Rydberg blockade on a 26-site patch of the kagome lattice, at detuning Δ = 4

26 atoms sit on a triangular grid of spacing 1 (dots are empty):
 .   .   .   .   1   2   .
   .   .   .   .   3   .
 .   .   .   4   5   6   7
   .   .   .   8   .   9
10  11  12  13  14  15  16
  17   .  18   .  19   .
20  21  22  23  24   .   .
   .  25   .  26   .   .
A radius of 1.3 blockades 41 pairs. No such pair may be doubly excited. In units of half the Rabi frequency, H = −Σ σˣᵢ − Δk on the allowed configurations, where k counts excited atoms and Δ = 4. Bound the lowest energy E₀.

Bounds, including those on Hψ/ψ, ⟨k⟩ and the cliques' levels, are rounded outwards (lower ones down, upper ones up). Widths come from the printed bounds.

Keeping the blockade only inside the cliques {1,2,3}, {4,5,8}, {6,7,9}, {10,11,17}, {12,13,18}, {14,15,19}, {16}, {20}, {21,22,25}, {23,24,26} enlarges the space, which can only lower the energy. Each clique is then a superatom whose drive grows as √size, with lowest level −(4 + √(16 + 4×3))/2 > −4.646 and −(4 + √(16 + 4×1))/2 > −4.237, so E₀ ≥ −8×4.646 − 2×4.237 = −45.642.

Off-diagonal elements are ≤ 0, so E₀ ≥ min Hψ/ψ for any ψ > 0 (Barta). The N(k) configurations with k excitations leave at most F(k) atoms free to be excited. Take ψ = 1.55ᵏ. Then Hψ/ψ (last column) is lowest for an excited set that leaves the most free:
k | N | such a set | its free atoms | F | −k/1.55 − 4k − 1.55F ≥
0 | 1 | {} | {1…26} | 26 | −40.3
1 | 26 | {1} | {4…26} | 23 | −40.3
2 | 284 | {7,16} | {1…5,8,10…14,17…26} | 21 | −41.85
3 | 1702 | {10,20,25} | {1…9,12…16,18,19,23,24,26} | 19 | −43.39
4 | 6137 | {1,10,20,25} | {4…9,12…16,18,19,23,24,26} | 16 | −43.39
5 | 13,752 | {7,10,16,20,25} | {1…5,8,12,13,14,18,19,23,24,26} | 14 | −44.93
6 | 19,131 | {1,7,10,16,20,25} | {4,5,8,12,13,14,18,19,23,24,26} | 11 | −44.93
7 | 16,050 | {7,10,16,19,20,25,26} | {1…5,8,12,13,18} | 9 | −46.47
8 | 7626 | {1,7,10,16,19,20,25,26} | {4,5,8,12,13,18} | 6 | −46.47
9 | 1818 | {1,4,6,10,12,14,16,20,25} | {23,24,26} | 3 | −46.46
10 | 165 | {1,4,6,10,12,14,16,20,22,24} | {} | 0 | −46.46
So this ψ gives E₀ ≥ −46.47. From above, ψ = 4ᵏ weights the rows by N×16ᵏ, mostly k = 7 (1.3%), k = 8 (9.5%), k = 9 (36.3%) and k = 10 (52.8%). The unrounded weights give ⟨k⟩ ≥ 9.404, so E₀ ≤ −(4 + 2/4)⟨k⟩ ≤ −42.31.

Now let ψ be any function of k. Barta gives E₀ ≥ −46.42 if every ratio r(k) = ψ(k+1)/ψ(k) has F(k)r(k) ≤ 46.42 − 4k − k/r(k−1). Rounding each down:
  r(0) = 46.42/26 → 1.7853
  r(1) = (46.42 − 4 − 1/1.7853)/23 → 1.8199
  r(2) = (46.42 − 8 − 2/1.8199)/21 → 1.7771
  r(3) = (46.42 − 12 − 3/1.7771)/19 → 1.7227
  r(4) = (46.42 − 16 − 4/1.7227)/16 → 1.7561
  r(5) = (46.42 − 20 − 5/1.7561)/14 → 1.6837
  r(6) = (46.42 − 24 − 6/1.6837)/11 → 1.7142
  r(7) = (46.42 − 28 − 7/1.7142)/9 → 1.5929
  r(8) = (46.42 − 32 − 8/1.5929)/6 → 1.5662
  r(9) = (46.42 − 36 − 9/1.5662)/3 → 1.5578
and finally 46.42 − 40 − 10/1.5578 ≈ 0.00069 ≥ 0. This is a tridiagonal eigenproblem with squared off-diagonals (k+1)F(k) = 26, 46, 63, 76, 80, 84, 77, 72, 54, 30. Rayleigh's upper bound replaces F(k) by its mean (k+1)N(k+1)/N(k), giving 26, 2²×284/26 ≈ 43.7, 3²×1702/284 ≈ 53.9, 4²×6137/1702 ≈ 57.7, 5²×13752/6137 ≈ 56.0, 6²×19131/13752 ≈ 50.1, 7²×16050/19131 ≈ 41.1, 8²×7626/16050 ≈ 30.4, 9²×1818/7626 ≈ 19.3, 10²×165/1818 ≈ 9.08.

Barta's and Rayleigh's bounds, each optimized separately, with parameters counted after symmetry and widths relative to the 3.8262 that driving provably gains below −40:
  ψ(k), from the two tridiagonal eigenvalues (10 parameters): [−46.4196, −42.3497], 106%
  a factor per excited atom (25 parameters, 1 s): [−44.8789, −43.7214], 30%
  × a function of k (34 parameters, 2 s): [−44.7958, −43.7220], 28%
  × a factor per free atom (51 parameters, 17 s): [−43.9987, −43.8167], 4.8%
  × pair factors at distance 2 in the blockade graph (92 parameters, 120 s): [−43.9788, −43.8172], 4.2%
  eigenvector (all 66,692 configurations, 0.6 s): [−43.8263, −43.8262]

Eigenvectors also give E₀ ≥ −41.5391 at Δ = 3.75 and −46.1335 at 4.25. By concavity in Δ, the ground state's ⟨k⟩ lies between 4(43.8262 − 41.5391) = 9.1484 and 4(46.1335 − 43.8262) = 9.2292. So a measurement finds one of the 165 maximum independent sets with probability ≥ ⟨k⟩ − 9 ≥ 0.1484 (numerically 0.43).